Order of two Bloch levels at Γ in a centred rectangular lattice with plane group c2mm

A particle in the infinite continuum has H = −∇² + V, with

V = C₁ + C₂
C₁ = cos x cos y
C₂ = cos 2x cos 2y

The coordinates are the phases bᵢ·r of the conventional cell's reciprocal basis, so ∇² = ∂x² + 0.75∂y², with energies in units of ħ²b₁²/2m. Reciprocal vectors G = (h, j) have integer entries with h + j even, and |G|² = h² + 0.75j².

At Bloch vector k = (0, 0), sector A is odd under (x, y) → (−x, y) and (−x, −y). Sector B is even under (−x, −y), and odd under (−x, y). Bound their lowest levels, E_A and E_B, and Δ = E_B − E_A.

Bounds are rounded outwards (lower ones down, upper ones up). Percentages and bounds on Δ come from the printed numbers.

Term by term V ≥ −(1×1 + 1×1) = −2, and subdividing the cell proves V ≥ v = −1.13.

Sector A has symmetrized waves of kinetic energy 1.75, 4, 7, …, of which seven are needed.

function | kinetic energy t | mean square
f₁ = sin x cos y | 1.75 | 1/4
f₂ = sin 2x | 4 | 1/2
f₃ = sin 2x cos 2y | 7 | 1/4
f₄ = sin x cos 3y | 7.75 | 1/4
f₅ = sin 3x cos y | 9.75 | 1/4
f₆ = sin 3x cos 3y | 15.75 | 1/4
f₇ = sin 4x cos 2y | 19 | 1/4

C₁f₁ = (1/4) f₂ + (1/4) f₃
C₂f₁ = −(1/4) f₁ − (1/4) f₄ + (1/4) f₅ + (1/4) f₆
Vf₁ = −0.25 f₁ + 0.25 f₂ + 0.25 f₃ − 0.25 f₄ + 0.25 f₅ + 0.25 f₆
C₁f₂ = (1/2) f₁ + (1/2) f₅
C₂f₂ = (1/2) f₇
Vf₂ = 0.5 f₁ + 0.5 f₅ + 0.5 f₇

So f₁ has energy θ = 1.75 − 0.25 = 1.5, and squared couplings (after normalization) w₂ = 0.25²×2 = 0.125, w₃ = 0.25² = 0.0625, w₄ = 0.25² = 0.0625, w₅ = 0.25² = 0.0625 and w₆ = 0.25² = 0.0625. Orthogonal to f₁ and f₂, H ≥ t + v ≥ 7 − 1.13 = 5.87. So E = 1.414 is a lower bound if the Schur complement of H − E on f₁ and f₂ is nonnegative. Each other function lowers that by at most the product of its couplings over t + v − E, which leaves 1/4 × [[a, b], [b, c]], with
a = 0.086 − 0.0625/4.456 − 0.0625/5.206 − 0.0625/7.206 − 0.0625/13.206 ≥ 0.0465
c = 5.172 − 0.25/7.206 − 0.25/16.456 ≥ 5.1221
|b| = |0.5 − 0.125/7.206| ≤ 0.4827
As a > 0 and ac ≥ b², E_A ≥ 1.414. From above, f₁ + u f₂ has energy (1.5 + u + 8 u²)/(1 + 2 u²), and u = −0.098 gives E_A ≤ 1.451.

Sector B starts at t = 1.75, 7, 7.75, …, of which six are needed.

function | t | mean square
g₁ = sin x sin y | 1.75 | 1/4
g₂ = sin 2x sin 2y | 7 | 1/4
g₃ = sin x sin 3y | 7.75 | 1/4
g₄ = sin 3x sin y | 9.75 | 1/4
g₅ = sin 3x sin 3y | 15.75 | 1/4
g₆ = sin 4x sin 4y | 28 | 1/4

C₁g₁ = (1/4) g₂
C₂g₁ = (1/4) g₁ − (1/4) g₃ − (1/4) g₄ + (1/4) g₅
Vg₁ = 0.25 g₁ + 0.25 g₂ − 0.25 g₃ − 0.25 g₄ + 0.25 g₅
C₁g₂ = (1/4) g₁ + (1/4) g₃ + (1/4) g₄ + (1/4) g₅
C₂g₂ = (1/4) g₆
Vg₂ = 0.25 g₁ + 0.25 g₃ + 0.25 g₄ + 0.25 g₅ + 0.25 g₆

Here θ = 1.75 + 0.25 = 2, and w₂ = 0.25² = 0.0625, w₃ = 0.25² = 0.0625, w₄ = 0.25² = 0.0625 and w₅ = 0.25² = 0.0625. Keeping g₁ and g₂, with E = 1.9579 below 7.75 − 1.13:
a = 0.0421 − 0.0625/4.6621 − 0.0625/6.6621 − 0.0625/12.6621 ≥ 0.01437
c = 5.0421 − 0.0625/4.6621 − 0.0625/6.6621 − 0.0625/12.6621 − 0.0625/24.9121 ≥ 5.01186
|b| = |0.25 + 0.0625/4.6621 + 0.0625/6.6621 − 0.0625/12.6621| ≤ 0.26786
As a > 0 and ac ≥ b², E_B ≥ 1.9579. From above, g₁ + u g₂ has energy (2 + 0.5 u + 7 u²)/(1 + u²), and u = −0.05 gives E_B ≤ 1.9876.

So far 0.5069 ≤ Δ ≤ 0.5736, which already puts A lower. Now let P project on a sector's n functions of least kinetic energy, listed above or not. Ritz's upper bound ignores the rest. Schur's lower bound keeps the couplings to them, but lowers V to −1.13 among them. Aronszajn's lowers W = V + 1.13 ≥ 0 to WP(PWP)⁻¹PW, and also bounds the second level, which Temple's inequality needs.

sector | n | Ritz (upper) | Schur | Aronszajn | Temple | (upper − best lower)/splitting | time
A | 1 | 1.50 | 1.37 | 1.39 | 1.26 | 20% | 6 ms
A | 3 | 1.440 | 1.417 | 1.418 | 1.377 | 4.1% | 6 ms
A | 8 | 1.42067 | 1.42043 | 1.42044 | 1.41914 | 0.042% | 6 ms
A | 18 | 1.42045089 | 1.42045047 | 1.42045047 | 1.42044439 | 7.7×10⁻⁵% | 6 ms
B | 1 | 2.000 | 1.956 | 1.957 | 1.936 | 7.9% | 4 ms
B | 3 | 1.976 | 1.961 | 1.961 | 1.951 | 2.8% | 4 ms
B | 7 | 1.963443 | 1.963401 | 1.963401 | 1.963261 | 0.0077% | 5 ms
B | 16 | 1.96340377 | 1.96340334 | 1.96340334 | 1.96340031 | 7.9×10⁻⁵% | 5 ms

Hence 0.54295245 ≤ Δ ≤ 0.54295330, and A is lower. Among all the levels at this k (uncertified), E_A is band 3 and E_B is band 5.

First-order perturbation theory gives Δ = 0.5. Second order gives 1.5 − 0.125/2.25 − 0.0625/5.25 − 0.0625/6 − 0.0625/8 − 0.0625/14 ≈ 1.4098 for A, which is provably too low, by about 2.0% of |Δ|. For B it gives 2 − 0.0625/5.25 − 0.0625/6 − 0.0625/8 − 0.0625/14 ≈ 1.9654, which is provably too high, by about 0.37% of |Δ|.

Against E_A ≈ 1.4204505 (from a more precise calculation), at n = 8 the Ritz value, 1.4206652, is 0.0002147 too high and the Schur bound, 1.4204353, is 0.0000152 too low. The omitted part of the state has mean kinetic energy 20 and mean potential 0.1 (uncertified), where the bound assumes −1.13. Giving every omitted function the least of their kinetic energies, 19, makes the Schur bound 1.4204242, which multiplies its error by 1.7. Using the floor −2 instead makes the Schur bound 1.4204228, which multiplies its error by 1.8.